Three quarks of masses 8, 15 and 15 with a Coulomb strength of 0.4

In the 3D continuum (ħ = 1), with no exchange symmetry imposed, H = p₁²/16 + p₂²/30 + p₃²/30 + Σ (rᵢⱼ − 0.4/rᵢⱼ). Bound the lowest energy E at zero total momentum.

Final and intermediate bounds are rounded outwards (lower ones down, upper ones up), with their coefficients rounded in the safe direction. Gaps come from the printed numbers.

1. Sharing the kinetic energy. Each of these momenta is conjugate to its pair's separation, and is squared using p₁ + p₂ + p₃ = 0:
k₁₂ = 5p₁/8 − 3p₂/8, k₁₂² = 5p₁²/8 + 3p₂²/8 − 15p₃²/64
k₁₃ = 5p₁/8 − 3p₃/8, k₁₃² = 5p₁²/8 − 15p₂²/64 + 3p₃²/8
k₂₃ = p₂/2 − p₃/2, k₂₃² = −p₁²/4 + p₂²/2 + p₃²/2
The kinetic energy is at least 0.0599k₁₂² + 0.0599k₁₃² + 0.0498k₂₃², term by term:
p₁²: (5/8)·0.0599 + (5/8)·0.0599 − (1/4)·0.0498 ≤ 1/16
p₂²: (3/8)·0.0599 − (15/64)·0.0599 + (1/2)·0.0498 ≤ 1/30
p₃²: −(15/64)·0.0599 + (3/8)·0.0599 + (1/2)·0.0498 ≤ 1/30

2. The pairs. H is at least the sum of three pair Hamiltonians, each its ak² plus its potential. If φu > 0 and Q = r(h − ε)(φu)/φ ≥ 0, then h ≥ ε, by Barta's inequality. The polynomial u is the series solution of Q = 0, cut off and rounded down.
As 0.0599 ≥ 1/16.7, pairs 12 and 13 are each at least h/16.7, with h = −∇² − 6.68/r + 16.7r.
ε = −4.85, φ = exp(−6r): Q = −ru″ − (2 − 12r)u′ + (5.32 − 31.15r + 16.7r²)u.
Then u = 1 + 2.66r + 2.48r² gives Q ≥ 0.0412r + 6.554r² − 32.83r³ + 41.41r⁴ ≥ 0, as 32.83² ≤ 4·6.554·41.41.
As 0.0498 ≥ 1/20.1, pair 23 is at least h/20.1, with h = −∇² − 8.04/r + 20.1r.
ε = −9.61, φ = exp(−6.7r): Q = −ru″ − (2 − 13.4r)u′ + (5.36 − 35.28r + 20.1r²)u.
Then u = 1 + 2.68r + 2.499r² gives Q ≥ 0.0028r + 5.9174r² − 34.297r³ + 50.229r⁴ ≥ 0, as 34.297² ≤ 4·5.9174·50.229.
So E ≥ −4.85/16.7 − 4.85/16.7 − 9.61/20.1 ≥ −1.059.

3. A Gaussian. Take ψ = exp(−(2r₁₂² + 2r₁₃² + 3r₂₃²)/2), and read its coefficients as conductances, with Laplacian
L = [4, −2, −2; −2, 5, −3; −2, −3, 5].
With node 3 grounded, its inverse is [5, 2; 2, 4]/16.
The resistances Rᵢⱼ are 5 (12), 5 (13) and 4 (23), over 16. Each component of rᵢⱼ has the variance Rᵢⱼ/2, so ⟨r⟩ = 2√(R/π) and ⟨1/r⟩ = 2/√(πR), while ⟨pᵢ²⟩ = 3Lᵢᵢ/2. The kinetic energy is (3/4)(4/8 + 5/15 + 5/15) = 7/8, Σ⟨1/r⟩ = 2√(16/π)·(1/√5 + 1/√5 + 1/√4) ≥ 6.2937, and Σ⟨r⟩ = 2(√5 + √5 + √4)/√(16π) ≤ 1.8258.

4. The upper bound. Stretching that state by t gives ⟨H⟩ ≤ 7/(8t²) + 1.8258t − 2.5174/t. At t = 0.56, E ≤ −0.682.

Result: −1.059 ≤ E ≤ −0.682. The gap is 13.5% of the trial state's kinetic energy, (7/8)/0.56² ≈ 2.79. Exact pair levels, which guided each ε, would give −1.021, and a basis of Gaussians gives −0.916 (both uncertified).

Second case. With no exchange symmetry imposed, H = p₁²/16 + p₂²/30 + p₃²/30 + Σ (rᵢⱼ − 0.6/rᵢⱼ).

1. Sharing the kinetic energy. As in the last case.

2. The pairs.
As 0.0599 ≥ 1/16.7, pairs 12 and 13 are each at least h/16.7, with h = −∇² − 10.02/r + 16.7r.
ε = −20.8, φ = exp(−6.3r): Q = −ru″ − (2 − 12.6r)u′ + (2.58 − 18.89r + 16.7r²)u.
Then u = 1 + 1.29r gives Q ≥ 0.6922r − 7.669r² + 21.54r³ ≥ 0, as 7.669² ≤ 4·0.6922·21.54.
As 0.0498 ≥ 1/20.1, pair 23 is at least h/20.1, with h = −∇² − 12.06/r + 20.1r.
ε = −32.0, φ = exp(−7.4r): Q = −ru″ − (2 − 14.8r)u′ + (2.74 − 22.76r + 20.1r²)u.
Then u = 1 + 1.37r gives Q ≥ 1.269r − 11.09r² + 27.53r³ ≥ 0, as 11.09² ≤ 4·1.269·27.53.
So E ≥ −20.8/16.7 − 20.8/16.7 − 32.0/20.1 ≥ −4.084.

3. A Gaussian. Take ψ = exp(−(3r₁₂² + 3r₁₃² + 5r₂₃²)/2), and read its coefficients as conductances, with Laplacian
L = [6, −3, −3; −3, 8, −5; −3, −5, 8].
With node 3 grounded, its inverse is [8, 3; 3, 6]/39.
The resistances Rᵢⱼ are 8 (12), 8 (13) and 6 (23), over 39. The kinetic energy is (3/4)(6/8 + 8/15 + 8/15) = 1.3625, Σ⟨1/r⟩ = 2√(39/π)·(1/√8 + 1/√8 + 1/√6) ≥ 7.8596, and Σ⟨r⟩ = 2(√8 + √8 + √6)/√(39π) ≤ 1.4647.

4. The upper bound. Stretching that state by t gives ⟨H⟩ ≤ 1.3625/t² + 1.4647t − 4.7157/t. At t = 0.53, E ≤ −3.270.

Result: −4.084 ≤ E ≤ −3.270. The gap is 16.8% of the trial state's kinetic energy, 1.3625/0.53² ≈ 4.85. Exact pair levels would give −4.009, and a basis of Gaussians gives −3.776 (both uncertified).